W²⁸⁺ with a weaker or stronger exclusion principle

W²⁸⁺ (palladium-like tungsten) has 46 electrons and a fixed nucleus, with H = Σᵢ(−½∇ᵢ² − 74/rᵢ) + W (continuum, nonrelativistic, atomic units), where W sums 1/rᵢⱼ over 1035 pairs. Suppose that the electrons were fermions with g spin states: g = 2 is the real case, and g = 46 has the same lowest energy as bosons. Bound the lowest energy E(g) for g = 1, 2, 3, 8, 12 and 46.

Bounds on energies and on their ratios are rounded outwards (lower ones down, upper ones up). Gaps and percentages come from the printed numbers.

Without W, shell n holds gn² particles at −2738/n²:

g | shell populations | Σ 1/(2n²) | E(g) ≥
1 | 1, 4, 9, 16, 16 | 58/25 | −12705
2 | 2, 8, 18, 18 | 57/16 | −19509
3 | 3, 12, 27, 4 | 37/8 | −25327
8 | 8, 32, 6 | 25/3 | −45634
12 | 12, 34 | 41/4 | −56129
46 | 46 | 23 | −125948

Smearing the 46 electrons to Gaussians of width s lowers their repulsion, and their difference from a screening charge (charges q shaped like exp(−r²/a²)) has a positive Coulomb energy. Dropping that square gives Onsager's inequality W ≥ Σᵢu(rᵢ) − D, with u(r) = maxₛ[Σq erf(r/√(a² + s²))/r − 1/(√(2π)s)] and D = ΣΣqq′/√(π(a² + a′²)). That leaves independent electrons, whose lowest levels we add up. This holds for every g, with g(2l + 1) places in each level of −½∇² − 74/r + u.

For g = 1, (q, a) = (1.8, 0.032), (5.9, 0.091), (15.9, 0.23), (22.4, 0.58) gives D ≤ 2644.33 and, per electron, the lower bounds 1s −2518.10, 2s −500.39, 2p³ −492.75, 3s −163.06, 3p³ −158.57, 3d⁵ −149.68, 4s −66.70, 4p³ −64.24, 4d⁵ −59.45, 4f⁷ −52.66, 5s −33.15, 5p³ −31.87, 5d⁵ −29.43, 5f⁷ −26.08, so E(1) ≥ −7267.67 − 2644.33 ≥ −9912. Hartree–Fock for 1s 2s 2p³ 3s 3p³ 3d⁵ 4s 4p³ 4d⁵ 4f⁷ 5s 5p³ 5d⁵ 5f⁷ gives E(1) ≤ −9793.

For g = 2, (q, a) = (1.7, 0.02), (5.5, 0.055), (16.1, 0.14), (22.6, 0.38) gives D ≤ 4107.92 (the unrounded sum of self-energies near 57.6, 219, 739, 536 and cross terms near 180, 218, 114, 664, 365, 1014) and, per electron, the lower bounds 1s² −2403.28, 2s² −430.75, 2p⁶ −415.83, 3s² −128.68, 3p⁶ −121.60, 3d¹⁰ −108.12, 4s² −52.28, 4p⁶ −49.17, 4d¹⁰ −43.46, so E(2) ≥ −11065.38 − 4107.92 ≥ −15174. Hartree–Fock for [Kr] 4d¹⁰ gives E(2) ≤ −14922.

For g = 3, (q, a) = (2.3, 0.017), (9.3, 0.057), (25.4, 0.17), (8.9, 0.36) gives D ≤ 5570.52 and, per electron, the lower bounds 1s³ −2308.28, 2s³ −378.41, 2p⁹ −357.78, 3s³ −105.66, 3p⁹ −97.05, 3d¹⁵ −80.97, 4s³ −45.34, 4p −42.05, so E(3) ≥ −13863.14 − 5570.52 ≥ −19434. Hartree–Fock for 1s³ 2s³ 2p⁹ 3s³ 3p⁹ 3d¹⁵ 4s³ 4p gives E(3) ≤ −19057.

For g = 8, (q, a) = (3.3, 0.012), (4.9, 0.026), (27.3, 0.076), (10.3, 0.21) gives D ≤ 10553.95 and, per electron, the lower bounds 1s⁸ −2003.48, 2s⁸ −262.05, 2p²⁴ −223.36, 3s⁶ −79.52, so E(8) ≥ −23962.00 − 10553.95 ≥ −34516. Hartree–Fock for 1s⁸ 2s⁸ 2p²⁴ 3s⁶ gives E(8) ≤ −33651.

For g = 12, (q, a) = (2.6, 0.0095), (7.9, 0.02), (20.2, 0.07), (15.2, 0.12) gives D ≤ 12959.53 and, per electron, the lower bounds 1s¹² −1874.27, 2s¹² −230.90, 2p²² −189.13, so E(12) ≥ −29422.90 − 12959.53 ≥ −42383. Hartree–Fock for 1s¹² 2s¹² 2p²² gives E(12) ≤ −41261.

For g = 46, (q, a) = (6, 0.0087), (25.1, 0.019), (14.8, 0.038) gives D ≤ 37747.19 (the unrounded sum of self-energies near 1651, 13228, 2300 and cross terms near 8132, 2570, 9866) and, per electron, the lower bounds 1s⁴⁶ −1063.20, so E(46) ≥ −48907.20 − 37747.19 ≥ −86655. Hartree–Fock for 1s⁴⁶ gives E(46) ≤ −83290. By hand, 46 copies of exp(−ζr) with ζ = 74 − 5 × 45/16 = 59.9375 give −46ζ²/2 ≤ −82627.

Each gap, split by evaluating the steps in the determinant, against its exchange and self-interaction energy X (uncertified):

g | gap | gap/upper bound's size | smearing loss | dropped square | the rest | X | gap/X
1 | 119 | 1.2% | 44 | 74 | 1 | 212 | 0.56
2 | 252 | 1.7% | 110 | 139 | 3 | 266 | 0.95
3 | 377 | 2.0% | 169 | 205 | 3 | 311 | 1.2
8 | 865 | 2.6% | 380 | 477 | 8 | 435 | 2.0
12 | 1122 | 2.7% | 486 | 625 | 11 | 490 | 2.3
46 | 3365 | 4.0% | 1336 | 2000 | 29 | 831 | 4.0

Thomas–Fermi theory would make E proportional to g^(2/3), which ratios of the bounds can test.

g | (g/2)^(2/3) | E(g)/E(2), certified | that scaling is
1 | 0.630 | 0.645 to 0.665 | too small
3 | 1.310 | 1.255 to 1.303 | too large
8 | 2.520 | 2.217 to 2.314 | too large
12 | 3.302 | 2.719 to 2.841 | too large
46 | 8.088 | 5.488 to 5.808 | too large

So the exclusion principle costs W²⁸⁺ between 68116 and 71733 hartree.